Choosing moments to bound the energy of a C₁₄H₁₄ hydrocarbon with one hexagon in the Pariser–Parr–Pople model

The molecule is C₁₄H₁₄, with the SMILES C=CC(=C)C=CC=C1C=CC(=C)C=C1. Its 14 carbons, numbered in that order, have one π orbital each, and the 14 bonds are 1–2–3–4, 5–6–…–12, 13–14, 3–5, 8–14 and 11–13. The Hamiltonian is H = −t Σ hᵢⱼ + U Σ nᵢ↑nᵢ↓ + Σ Vᵢⱼ(nᵢ − 1)(nⱼ − 1), where hᵢⱼ = Σσ (c†ᵢσ cⱼσ + h.c.) hops along a bond. Here t = 2.4 eV and U = 8 eV. The geometry is idealized as flat, with bonds of 1.4 Å, regular rings, radial bonds from the rings and 120° angles in the chains; 1–2–3–5, 2–3–5–6, 3–5–6–7, 5–6–7–8 and 6–7–8–14 are trans. The last sum has each pair of atoms once. At r Å apart, Vᵢⱼ is the screened form U/(2√(1 + 0.6117r²)) rounded to 0.01 eV, which at the shortest distances gives 2.70 eV at 1.40 Å, 1.87 eV at 2.42 Å and 1.66 eV at 2.80 Å.

E₀ is the lowest energy of this finite lattice model with 14 π electrons. Which of nine families of constraints raise a lower bound on it most cheaply?

Bounds are rounded outwards (lower ones down, upper ones up). Unless stated otherwise, gaps and percentages come from the printed numbers.

The Hückel levels are ±5.308, ±4.717, ±3.829, ±2.649, ±2.400, ±1.602 and ±0.470 eV, so 14 free electrons close a shell below a gap of 0.940 eV, at a total of −41.95 eV. With the interaction, the best determinant found, which breaks spin symmetry with |n↑ − n↓| up to 0.76, gives E₀ ≤ −23.929 eV, and a matrix-product state of bond dimension 200 gives E₀ ≤ −26.464 eV. Their difference, 2.535 eV, serves as the correlation energy.

A ground state makes the matrix ⟨A†B⟩ positive semidefinite for A, B in any list of operators, and has ⟨A†(Σnᵢ − 14)⟩ = 0, so the least ⟨H⟩ under these conditions is a lower bound. The first list has 1, cᵢσ, nᵢ, nᵢ↑nᵢ↓, cᵢ↑cᵢ↓, the spins Sᵢ and their adjoints. Averaging over spin rotations and particle–hole conjugation leaves 427 unknown moments, and the bound is −41.947 eV, which up to rounding is no better than dropping the interaction. No state has the optimal moments found. They make atom 2 empty, single and double with probabilities p₀ = 0.000, p₁ = 1.000 and p₂ = 0.000, for which Cauchy–Schwarz limits √(⟨h₁₂⟩² + ⟨h₂₃⟩²) to √(8p₁)(√p₀ + √p₂) = 0.00, yet they have √(1.827² + 0.801²) = 1.99.

At atom 3 the equations of motion are
  [c₃↑, H] = −2.4c₂↑ − 2.4c₄↑ − 2.4c₅↑ + 8n₃↓c₃↑ + φc₃↑,
  [n₃↓c₃↑, H] = 8n₃↓c₃↑ + φn₃↓c₃↑ − 2.4(n₃↓c₂↑ − S⁻₃c₂↓ + c†₂↓c₃↑c₃↓) − 2.4(n₃↓c₄↑ − S⁻₃c₄↓ + c†₄↓c₃↑c₃↓) − 2.4(n₃↓c₅↑ − S⁻₃c₅↓ + c†₅↓c₃↑c₃↓),
where φ = 2.7(n₂ − 1) + 2.7(n₄ − 1) + 2.7(n₅ − 1) + 1.87(n₁ − 1) + … is the potential of the other atoms.
They suggest some of these nine candidates, each taken together with adjoints, spin-rotated images and i ↔ j:
- Hubbard operators: nᵢ↓cᵢ↑ on the 14 atoms
- bond hops: c†ᵢσ cⱼσ′ on the 14 bonds
- spin-dressed electrons: Sᶻᵢcⱼ↑ + S⁻ᵢcⱼ↓ on the 14 bonds
- charge-dressed electrons: nᵢcⱼ↑ on the 14 bonds
- pair-dressed holes: c†ⱼ↓cᵢ↑cᵢ↓ on the 14 bonds
- exchange operators: Sᵢ·Sⱼ on the 14 bonds
- spin-dressed Hubbard operators: Sᶻᵢ(nⱼ↓ − ½)cⱼ↑ + S⁻ᵢ(nⱼ↑ − ½)cⱼ↓ on the 14 bonds
- distant hops: c†ᵢσ cₖσ′ on the 17 pairs i, k two bonds apart
- three-site density matrices: ρ ⪰ 0 on the 17 connected triples

Each round tries every candidate left. The table gives the share of the remaining gap that it closes, and in brackets the moments that it adds. Of those that close at least 2% and a third of the round's largest share, the best per added moment is kept. A row ends when its family is kept, and too large means over 3500 moments. We stop after six rounds. Figures for sets whose bounds aren't printed use unrounded values.

candidate | round 1 | round 2 | round 3 | round 4 | round 5 | round 6
Hubbard operators | 79% (133)
bond hops | 84% (515) | 37% (515) | 19% (498) | 32% (481)
spin-dressed electrons | 0% (347) | 29% (501) | 37% (797)
charge-dressed electrons | 54% (347) | 36% (501)
pair-dressed holes | 46% (316) | 4% (484) | 17% (797) | 20% (1093) | 18% (1076) | too large
exchange operators | 0% (259) | 0% (259) | 0% (259) | 0% (259) | 0.1% (407) | <0.1% (356)
spin-dressed Hubbard operators | 0% (381) | 10% (501) | 15% (797) | 10% (1076) | 10% (1076) | too large
distant hops | 0% (925) | 0% (891) | 0.1% (838) | 5% (785) | 11% (743) | 9% (743)
three-site density matrices | 67% (626) | 26% (578) | 10% (493) | 15% (408) | 17% (357)

round | added | moments | largest block | seconds for the kept set | E₀ ≥ | gap/correlation energy
1 | Hubbard operators | 560 | 28 | 0.3 | −29.663 | 126%
2 | charge-dressed electrons | 1061 | 56 | 1.0 | −28.517 | 81%
3 | spin-dressed electrons | 1858 | 84 | 4.5 | −27.767 | 51%
4 | bond hops | 2339 | 84 | 8.4 | −27.349 | 35%
5 | three-site density matrices | 2696 | 84 | 16 | −27.202 | 29%
6 | distant hops | 3439 | 84 | 27 | −27.137 | 27%

The spin-dressed electrons work together with the Hubbard operators: they raise the bound by under 0.001 eV in round 1, but by 0.914 eV in round 2. Once the Hubbard operators are in, the gain from bond hops falls from 12.960 eV to 1.176 eV. Leaving one family out of the final set multiplies its gap by 1.37 (Hubbard operators), 1.14 (charge-dressed electrons), 1.69 (spin-dressed electrons), 1.64 (bond hops), 1.17 (three-site density matrices) and 1.10 (distant hops).

Here are some uncertified moments of the optima found, beside the trial state's. Spin correlations are left out where the energy needn't fix them yet.

moment | round 1 | round 2 | round 6 | trial state
⟨n₁↑n₁↓⟩ | 0.113 | 0.114 | 0.129 | 0.130
⟨n₂↑n₂↓⟩ | 0.148 | 0.148 | 0.153 | 0.153
⟨n₃↑n₃↓⟩ | 0.170 | 0.173 | 0.171 | 0.175
⟨n₄↑n₄↓⟩ | 0.088 | 0.085 | 0.109 | 0.121
⟨n₅↑n₅↓⟩ | 0.125 | 0.130 | 0.143 | 0.150
⟨n₆↑n₆↓⟩ | 0.152 | 0.153 | 0.154 | 0.163
⟨n₇↑n₇↓⟩ | 0.126 | 0.131 | 0.145 | 0.151
⟨h₁₂⟩ | 1.564 | 1.564 | 1.610 | 1.627
⟨h₂₃⟩ | 0.867 | 0.827 | 0.757 | 0.723
⟨h₃₄⟩ | 1.310 | 1.297 | 1.332 | 1.419
⟨h₃₅⟩ | 0.973 | 0.977 | 0.949 | 0.850
⟨h₅₆⟩ | 1.237 | 1.240 | 1.255 | 1.323
⟨h₆₇⟩ | 1.218 | 1.203 | 1.142 | 1.064
⟨h₇₈⟩ | 1.005 | 1.017 | 1.079 | 1.105
⟨S₁·S₂⟩ | – | – | −0.471 | −0.478
⟨S₂·S₃⟩ | – | – | −0.106 | −0.094
⟨S₃·S₄⟩ | – | – | −0.343 | −0.372
⟨S₃·S₅⟩ | – | – | −0.180 | −0.135
⟨S₅·S₆⟩ | – | – | −0.309 | −0.322
⟨S₆·S₇⟩ | – | – | −0.262 | −0.214

With the multipliers checked in interval arithmetic, the families kept give −27.137 ≤ E₀ ≤ −26.464 eV. For the plain Hubbard model on the same graph, in units of t, here is the bracket with the first list and Hubbard operators, and the share of it that one more family closes.

model | Hubbard, U = 1t | Hubbard, U = 2t | Hubbard, U = 4t
E₀ ≤ | −14.276 | −11.660 | −7.994
E₀ ≥ | −14.529 | −12.336 | −9.280
bond hops | 0% | 1% | 3%
spin-dressed electrons | 50% | 53% | 53%
charge-dressed electrons | 17% | 17% | 19%
pair-dressed holes | 10% | 8% | 7%
exchange operators | 0% | 0% | 0%
spin-dressed Hubbard operators | 18% | 20% | 28%
distant hops | 0% | 0% | 0%
three-site density matrices | 7% | 13% | 23%